Boundary terms in a cluster bound for the attractive Hubbard model on the chain at n = 1

Spin-½ electrons move on an infinite one-dimensional lattice. The bonds are j–(j+1). Each site has two bonds.

  H = −Σ_bonds t T_ij + Σ_sites (U/2) q_i²,

with T_ij = Σ_σ (c†_iσ c_jσ + h.c.) and q_i = n_i − 1. Here t = 1 and U = −4. There is n = 1 electron per site, and e is the ground-state energy per site.

Take 5 consecutive sites, numbered 1 to 5. Which equalities between the means of equivalent operators raise its lower bound on e most, starting from equal weights?

Bounds are rounded outwards (lower ones down, upper ones up). Gaps and percentages come from the printed numbers.

Averaging a ground state over the lattice's symmetries keeps its energy and gives equivalent terms equal means. So if a cluster operator h has the same total coefficient, for each type of term, as one cell of H, then e = ⟨h⟩, which is at least the lowest level λ of h over all sectors of particle number and Sᶻ. Particle–hole symmetry makes a chemical potential unnecessary. A cluster's means refer to the lowest state of h, or to a mixture if there are several. The cluster has the bonds 12 23 34 45. Equal weights give
  h = −0.25(T_12 + T_23 + T_34 + T_45) − 0.4(q_1² + q_2² + q_3² + q_4² + q_5²),
and e ≥ −2.6989. The largest sector has 100 states. Some of the means that should agree are (uncertified)
  q_1² 0.831, q_2² 0.750, q_3² 0.778;
  T_12 1.281, T_23 0.964.

Upper bounds come from trial states. Uncorrelated sites, filled at random so as to minimize just the on-site terms, have energy −2. A BCS state (on-site pair amplitudes up to 0.38) gives e ≤ −2.4691. Matrix-product states of bond dimension 16, 40 and 100 give e ≤ −2.5713, −2.5735 and −2.5737. A gap is the distance from a lower bound to −2.5737, relative to the energy −2 + 2.5737 = 0.5737 gained over the uncorrelated sites.

If operators F and G are equivalent in the lattice, a multiple of F − G may be added to h, and the best one forces ⟨F⟩ = ⟨G⟩. Below, operators are averaged over the permutations generated by (1 5)(2 4). We write S_i for the spin at i, P_ij = c†_i↑ c†_i↓ c_j↓ c_j↑ + h.c., Y_ij = Σ_σ (c†_iσ c_jσ + h.c.)(n_i,−σ − n_j,−σ)², S_ij = ½ c†_i σ c_j + h.c. (σ being the Pauli matrices) and R_kij = c†_k↑ c†_k↓ (c_i↓ c_j↑ + c_j↓ c_i↑) + h.c. For the five types of operator whose means disagree most, among simple ones on up to three orbitals, imposing just the most violated relation gives
  Y_12 − Y_23, with mean 0.385: e ≥ −2.6847;
  T_12 − T_23, with mean 0.317: e ≥ −2.6890;
  q_3² T_12 − q_2² T_34, with mean 0.300: e ≥ −2.6909;
  P_12 − P_23, with mean 0.239: e ≥ −2.6825;
  q_2 q_3 − q_1 q_2, with mean 0.239: e ≥ −2.6846.
Each step below makes such trials and keeps the best, reoptimizing all coefficients.
step | F | G | ⟨F⟩, ⟨G⟩ before | both after | lower bound | its rise as a share of the starting gap
1 | P_12 | P_23 | 0.571, 0.332 | 0.425 | −2.6825 | 13%
2 | q_1² q_2² | q_2² q_3² | 0.727, 0.641 | 0.668 | −2.6418 | 33%
3 | q_3² T_12 | q_2² T_34 | 0.995, 0.690 | 0.812 | −2.6258 | 13%
4 | q_1² T_23 | q_3² T_12 | 0.871, 0.812 | 0.826 | −2.6213 | 3.6%
5 | R_213 | R_324 | 0.401, 0.335 | 0.375 | −2.6189 | 1.9%
6 | q_1² q_3² | q_2² q_4² | 0.614, 0.607 | 0.611 | −2.6183 | 0.5%
7 | S_2·S_35 | S_1·S_24 | 0.062, 0.058 | 0.061 | −2.6178 | 0.4%
8 | q_1² T_34 | q_2² T_45 | 0.815, 0.806 | 0.811 | −2.6176 | 0.2%
9 | q_3 T_24 | q_2 T_13 | −0.368, −0.375 | −0.371 | −2.6175 | 0.1%

Steps 1, 2, 3, 4, 5, 6, 7, 8 and 9 bring in operators that h did not contain. Rounded to three decimals, the final certificate adds to h
  0.039(P_12 − P_23) + 0.399(q_1² q_2² − q_2² q_3²) + 0.293(q_3² T_12 − q_2² T_34) + 0.174(q_1² T_23 − q_3² T_12) + 0.117(R_213 − R_324) + 0.2(q_1² q_3² − q_2² q_4²) + 0.323(S_2·S_35 − S_1·S_24) + 0.052(q_1² T_34 − q_2² T_45) + 0.032(q_3 T_24 − q_2 T_13).
With 0, 1, 2, … electrons the lowest levels are about −2.00, −2.02, −2.46, −2.48, −2.617, −2.618, −2.617, −2.48, −2.46, −2.02, −2.00. The proved minimum gives e ≥ −2.6176. A separate certificate, not shown, has less rounded coefficients, and its own minimum over all particle numbers gives −2.6175.

Optimizing the weights of H's terms imposes 3 relations and gives −2.6203. Whole families, with X_ij = Σ_σ (c†_iσ c_jσ + h.c.)(n_i,−σ − ½), add to that:
family | more relations | lower bound | share of that gap closed
+ X_ij | 2 | −2.6177 | 5.6%
+ q_k² T_ij | 4 | −2.6185 | 3.9%
+ q_k² S_i·S_j | 6 | −2.6189 | 3.0%
+ P_ij | 2 | −2.6191 | 2.6%
+ S_i·S_j | 2 | −2.6193 | 2.1%
+ q_i q_j | 2 | −2.6194 | 1.9%
+ R_kij | 2 | −2.6196 | 1.5%
+ q_k T_ij | 2 | −2.6196 | 1.5%
+ S_k·S_ij | 2 | −2.6196 | 1.5%
+ q_i² q_j² | 2 | −2.6201 | 0.4%
+ the families on up to two orbitals together | 11 | −2.6173 | 6.4%
+ the families on up to three orbitals together | 27 | −2.6168 | 7.5%
The first eight families' largest mismatches at the optimized weights are X_24 −0.018 against X_13 −0.045; q_2² T_45 0.817 against q_1² T_34 0.801; q_1² S_3·S_4 −0.053 against q_2² S_4·S_5 −0.058; P_23 0.438 against P_12 0.406; S_2·S_3 −0.071 against S_1·S_2 −0.075; q_1 q_2 −0.406 against q_2 q_3 −0.438; R_124 −0.215 against R_235 −0.251; q_2 T_35 0.251 against q_1 T_24 0.215.
The family Y_ij, with one relation, gains next to nothing alone and has no row. The last row took 0.5 s from a warm start, and the nine chosen relations reach 99.1% of its gain over their starting point.

The gap 0.0431 of the best bound splits among the terms of H by the difference of their uncertified means:
term | coefficient per site | mean in the bound | in the best trial state | part of the gap
q_i² | −2 | 0.7779 | 0.7995 | −0.043
T_ij | −1 | 1.0609 | 0.9747 | 0.086

Result: −2.6168 ≤ e ≤ −2.5737, a gap of 7.5%. The lower bound comes from adding the families on up to three orbitals together, by a separate certificate that is not shown. The best mean-field energy found, −2.4691, is too high by 0.1046 to 0.1477.